Bazley against Temple for masses 3, 1 and 20 and charges −1/2, −1 and 6

In the 3D continuum (ħ = 1), three particles with masses 3, 1 and 20 and charges −1/2, −1 and 6 have
H = p₁²/6 + p₂²/2 + p₃²/40 + 1/(2r₁₂) − 3/r₁₃ − 6/r₂₃.
E is the bottom of the spectrum at zero total momentum.

Final and intermediate bounds are rounded outwards (lower ones down, upper ones up), with the masses around a fixed centre rounded up. Gaps come from the printed bounds.

1. Bazley's projection. Since p₃² = (p₁ + p₂)² = p₁²/3 − p₂²/2 + (3/2)((2/3)p₁ + p₂)², the kinetic energy is at least that of masses 20/7 and 1.03 around a fixed centre. Without 1/(2r₁₂) the ground state is exp(−60r₁₃/7 − 6.18r₂₃), at −90/7 − 18.54 = −10989/350, and the next level is 135/14 higher. That alone gives E ≥ −31.398. The bare ground state has ⟨r₁₂⟩ = 3/(120/7) + 3/12.36 − (3·(60/7)² + 7·(60/7)·6.18 + 3·6.18²)/(2·(5163/350)³) ≤ 0.3078, so by Cauchy–Schwarz 1/(2r₁₂) is at least (1/2)/0.3078 times its projector. That lifts this one state and leaves the next level where it is.
E ≥ −10989/350 + min((1/2)/0.3078, 135/14) ≥ −29.773. It also shows that H's second level is at least −21.755.

2. Unscreened exponents. For ψ = exp(−7.83r₁₃ − 5.71r₂₃),
Hψ/ψ = −28.868025 + 0.0015/r₁₃ − 0.0045/r₂₃ + 1/(2r₁₂) − 2.235465·cos θ, with θ the angle at 3.
1/r₁₃ has mean and standard deviation 7.83, and 1/r₂₃ has 5.71; cos θ has mean 0 and variance 1/3. These are independent. Particle 2's cloud has the potential 1/r − (5.71 + 1/r)e^(−11.42r), and ⟨1/r₁₂²⟩ = ∫k dk/((1 + k²/245.2356)(1 + k²/130.4164))².
⟨1/r₁₂⟩ = 7.83·5.71·(7.83² + 3·7.83·5.71 + 5.71²)/13.54³ ≈ 4.10728
⟨1/r₁₂²⟩ = 2·44.7093²·93.913/28.7048² − 8·44.7093⁴·ln(7.83/5.71)/28.7048³ ≈ 28.9324, so Var(1/r₁₂) ≈ 12.063
⟨1/(r₁₂r₁₃)⟩ = 7.83²·5.71·19.25/13.54² ≈ 36.7581, so their covariance is about 4.5981
⟨1/(r₁₂r₂₃)⟩ = 5.71²·7.83·21.37/13.54² ≈ 29.7578, so their covariance is about 6.3052
⟨cos θ/r₁₂⟩ = 44.7093²/13.54³ ≈ 0.80527
H's mean is −28.868025 + 0.0015·7.83 − 0.0045·5.71 + (1/2)·4.10728, between −26.829 and −26.828, so E ≤ −26.828. Its variance, about (0.0015·7.83)² + (0.0045·5.71)² + 2.235465²/3 + (1/4)·12.063 + 0.0015·4.5981 − 0.0045·6.3052 − 2.235465·0.80527, is at most 2.861.
Temple's inequality, mean − variance/(second level − mean), gives E ≥ −26.829 − 2.861/(26.828 − 21.755) ≥ −27.393.

3. Screened exponents. For ψ = exp(−7.6r₁₃ − 5.5r₂₃),
Hψ/ψ = −323423/12000 − 13/(150r₁₃) − 0.225/r₂₃ + 1/(2r₁₂) − 2.09·cos θ.
1/r₁₃ has mean and standard deviation 7.6, and 1/r₂₃ has 5.5.
⟨1/r₁₂⟩ = 7.6·5.5·(7.6² + 3·7.6·5.5 + 5.5²)/13.1³ ≈ 3.968050
⟨1/r₁₂²⟩ = 2·41.8²·88.01/27.51² − 8·41.8⁴·ln(7.6/5.5)/27.51³ ≈ 27.01050, so Var(1/r₁₂) ≈ 11.265
⟨1/(r₁₂r₁₃)⟩ = 7.6²·5.5·18.6/13.1² ≈ 34.43184, so their covariance is about 4.2747
⟨1/(r₁₂r₂₃)⟩ = 5.5²·7.6·20.7/13.1² ≈ 27.73108, so their covariance is about 5.9068
⟨cos θ/r₁₂⟩ = 41.8²/13.1³ ≈ 0.77721
H's mean is −323423/12000 − (13/150)·7.6 − 0.225·5.5 + (1/2)·3.968050, between −26.865 and −26.864, so E ≤ −26.864. Its variance, about ((13/150)·7.6)² + (0.225·5.5)² + 2.09²/3 + (1/4)·11.265 − (13/150)·4.2747 − 0.225·5.9068 − 2.09·0.77721, is at most 2.914.
Temple's inequality gives E ≥ −26.865 − 2.914/(26.864 − 21.755) ≥ −27.436.

4. Retuned exponents, aimed at Temple's bound. For ψ = exp(−7.7r₁₃ − 5.6r₂₃),
Hψ/ψ = −66787/2400 − 29/(600r₁₃) − 0.12/r₂₃ + 1/(2r₁₂) − 2.156·cos θ.
1/r₁₃ has mean and standard deviation 7.7, and 1/r₂₃ has 5.6.
⟨1/r₁₂⟩ = 7.7·5.6·(7.7² + 3·7.7·5.6 + 5.6²)/13.3³ ≈ 4.032425
⟨1/r₁₂²⟩ = 2·43.12²·90.65/27.93² − 8·43.12⁴·ln(7.7/5.6)/27.93³ ≈ 27.88973, so Var(1/r₁₂) ≈ 11.629
⟨1/(r₁₂r₁₃)⟩ = 7.7²·5.6·18.9/13.3² ≈ 35.47546, so their covariance is about 4.4258
⟨1/(r₁₂r₂₃)⟩ = 5.6²·7.7·21/13.3² ≈ 28.66704, so their covariance is about 6.0855
⟨cos θ/r₁₂⟩ = 43.12²/13.3³ ≈ 0.79032
H's mean is −66787/2400 − (29/600)·7.7 − 0.12·5.6 + (1/2)·4.032425, between −26.856 and −26.855, so E ≤ −26.855. Its variance, about ((29/600)·7.7)² + (0.12·5.6)² + 2.156²/3 + (1/4)·11.629 − (29/600)·4.4258 − 0.12·6.0855 − 2.156·0.79032, is at most 2.399.
Temple's inequality gives E ≥ −26.856 − 2.399/(26.855 − 21.755) ≥ −27.327.

Result: −27.327 ≤ E ≤ −26.864. Relative to the trial state's total binding, 26.864, the gaps are 16.9% (no repulsion), 10.8% (Bazley), 2.0% (Temple, unscreened exponents), 2.1% (Temple, screened exponents) and 1.7% (Temple, retuned exponents). A large basis gives −26.887 (uncertified), 0.44 above the lower bound and 0.023 below the upper. By Eckart's inequality, the ground state's weight in exp(−7.6r₁₃ − 5.5r₂₃) is at least (26.864 − 21.755)/(27.327 − 21.755) ≥ 0.916.

Second case. Three particles with masses 3, 1 and 20 and charges −3/4, −1 and 6 have
H = p₁²/6 + p₂²/2 + p₃²/40 + 3/(4r₁₂) − 9/(2r₁₃) − 6/r₂₃.

1. Bazley's projection. Since p₃² = (p₁ + p₂)² = p₁²/2 − p₂² + 2((1/2)p₁ + p₂)², the kinetic energy is at least that of masses 2.80 and 1.06 around a fixed centre. Without 3/(4r₁₂) the ground state is exp(−12.6r₁₃ − 6.36r₂₃), at −28.35 − 19.08 = −47.43, and the next level is 14.31 higher. That alone gives E ≥ −47.43. The bare ground state has ⟨r₁₂⟩ = 3/25.2 + 3/12.72 − (3·12.6² + 7·12.6·6.36 + 3·6.36²)/(2·18.96³) ≤ 0.2700, so by Cauchy–Schwarz 3/(4r₁₂) is at least (3/4)/0.2700 times its projector.
E ≥ −47.43 + min((3/4)/0.2700, 14.31) = −40187/900 ≥ −44.653. It also shows that H's second level is at least −33.12.

2. Unscreened exponents. For ψ = exp(−11.7r₁₃ − 5.71r₂₃),
Hψ/ψ = −43.3544025 − 0.015/r₁₃ − 0.0045/r₂₃ + 3/(4r₁₂) − 3.34035·cos θ, with θ the angle at 3.
1/r₁₃ has mean and standard deviation 11.7, and 1/r₂₃ has 5.71; cos θ has mean 0 and variance 1/3. These are independent. Particle 2's cloud has the potential 1/r − (5.71 + 1/r)e^(−11.42r), and ⟨1/r₁₂²⟩ = ∫k dk/((1 + k²/547.56)(1 + k²/130.4164))².
⟨1/r₁₂⟩ = 11.7·5.71·(11.7² + 3·11.7·5.71 + 5.71²)/17.41³ ≈ 4.683038
⟨1/r₁₂²⟩ = 2·66.807²·169.4941/104.2859² − 8·66.807⁴·ln(11.7/5.71)/104.2859³ ≈ 38.31987, so Var(1/r₁₂) ≈ 16.389
⟨1/(r₁₂r₁₃)⟩ = 11.7²·5.71·23.12/17.41² ≈ 59.62084, so their covariance is about 4.8293
⟨1/(r₁₂r₂₃)⟩ = 5.71²·11.7·29.11/17.41² ≈ 36.63555, so their covariance is about 9.8954
⟨cos θ/r₁₂⟩ = 66.807²/17.41³ ≈ 0.84576
H's mean is −43.3544025 − 0.015·11.7 − 0.0045·5.71 + (3/4)·4.683038, between −40.044 and −40.043, so E ≤ −40.043. Its variance, about (0.015·11.7)² + (0.0045·5.71)² + 3.34035²/3 + (9/16)·16.389 − 0.0225·4.8293 − 0.00675·9.8954 − 5.010525·0.84576, is at most 8.557.
Temple's inequality, mean − variance/(second level − mean), gives E ≥ −40.044 − 8.557/(40.043 − 33.12) ≥ −41.281.

3. Screened exponents. For ψ = exp(−11.6r₁₃ − 5.3r₂₃),
Hψ/ψ = −97291/2400 − 4/(75r₁₃) − 0.435/r₂₃ + 3/(4r₁₂) − 3.074·cos θ.
1/r₁₃ has mean and standard deviation 11.6, and 1/r₂₃ has 5.3.
⟨1/r₁₂⟩ = 11.6·5.3·(11.6² + 3·11.6·5.3 + 5.3²)/16.9³ ≈ 4.420952
⟨1/r₁₂²⟩ = 2·61.48²·162.65/106.47² − 8·61.48⁴·ln(11.6/5.3)/106.47³ ≈ 34.28964, so Var(1/r₁₂) ≈ 14.745
⟨1/(r₁₂r₁₃)⟩ = 11.6²·5.3·22.2/16.9² ≈ 55.43339, so their covariance is about 4.1503
⟨1/(r₁₂r₂₃)⟩ = 5.3²·11.6·28.5/16.9² ≈ 32.51481, so their covariance is about 9.0838
⟨cos θ/r₁₂⟩ = 61.48²/16.9³ ≈ 0.78308
H's mean is −97291/2400 − (4/75)·11.6 − 0.435·5.3 + (3/4)·4.420952, between −40.147 and −40.146, so E ≤ −40.146. Its variance, about ((4/75)·11.6)² + (0.435·5.3)² + 3.074²/3 + (9/16)·14.745 − 0.08·4.1503 − 0.6525·9.0838 − 4.611·0.78308, is at most 7.272.
Temple's inequality gives E ≥ −40.147 − 7.272/(40.146 − 33.12) ≥ −41.183.

4. Retuned exponents, aimed at Temple's bound. For ψ = exp(−11.7r₁₃ − 5.5r₂₃),
Hψ/ψ = −42.1185 − 0.015/r₁₃ − 0.225/r₂₃ + 3/(4r₁₂) − 3.2175·cos θ.
1/r₁₃ has mean and standard deviation 11.7, and 1/r₂₃ has 5.5.
⟨1/r₁₂⟩ = 11.7·5.5·(11.7² + 3·11.7·5.5 + 5.5²)/17.2³ ≈ 4.55507
⟨1/r₁₂²⟩ = 2·64.35²·167.14/106.64² − 8·64.35⁴·ln(11.7/5.5)/106.64³ ≈ 36.3370, so Var(1/r₁₂) ≈ 15.588
⟨1/(r₁₂r₁₃)⟩ = 11.7²·5.5·22.7/17.2² ≈ 57.7701, so their covariance is about 4.4758
⟨1/(r₁₂r₂₃)⟩ = 5.5²·11.7·28.9/17.2² ≈ 34.5742, so their covariance is about 9.5213
⟨cos θ/r₁₂⟩ = 64.35²/17.2³ ≈ 0.81379
H's mean is −42.1185 − 0.015·11.7 − 0.225·5.5 + (3/4)·4.55507, between −40.116 and −40.115, so E ≤ −40.115. Its variance, about (0.015·11.7)² + (0.225·5.5)² + 3.2175²/3 + (9/16)·15.588 − 0.0225·4.4758 − 0.3375·9.5213 − 4.82625·0.81379, is at most 6.540.
Temple's inequality gives E ≥ −40.116 − 6.540/(40.115 − 33.12) ≥ −41.051.

Result: −41.051 ≤ E ≤ −40.146. Relative to the trial state's total binding, 40.146, the gaps are 18.1% (no repulsion), 11.2% (Bazley), 2.8% (Temple, unscreened exponents), 2.6% (Temple, screened exponents) and 2.3% (Temple, retuned exponents). A large basis gives −40.182 (uncertified). By Eckart's inequality, the ground state's weight in exp(−11.6r₁₃ − 5.3r₂₃) is at least (40.146 − 33.12)/(41.051 − 33.12) ≥ 0.88.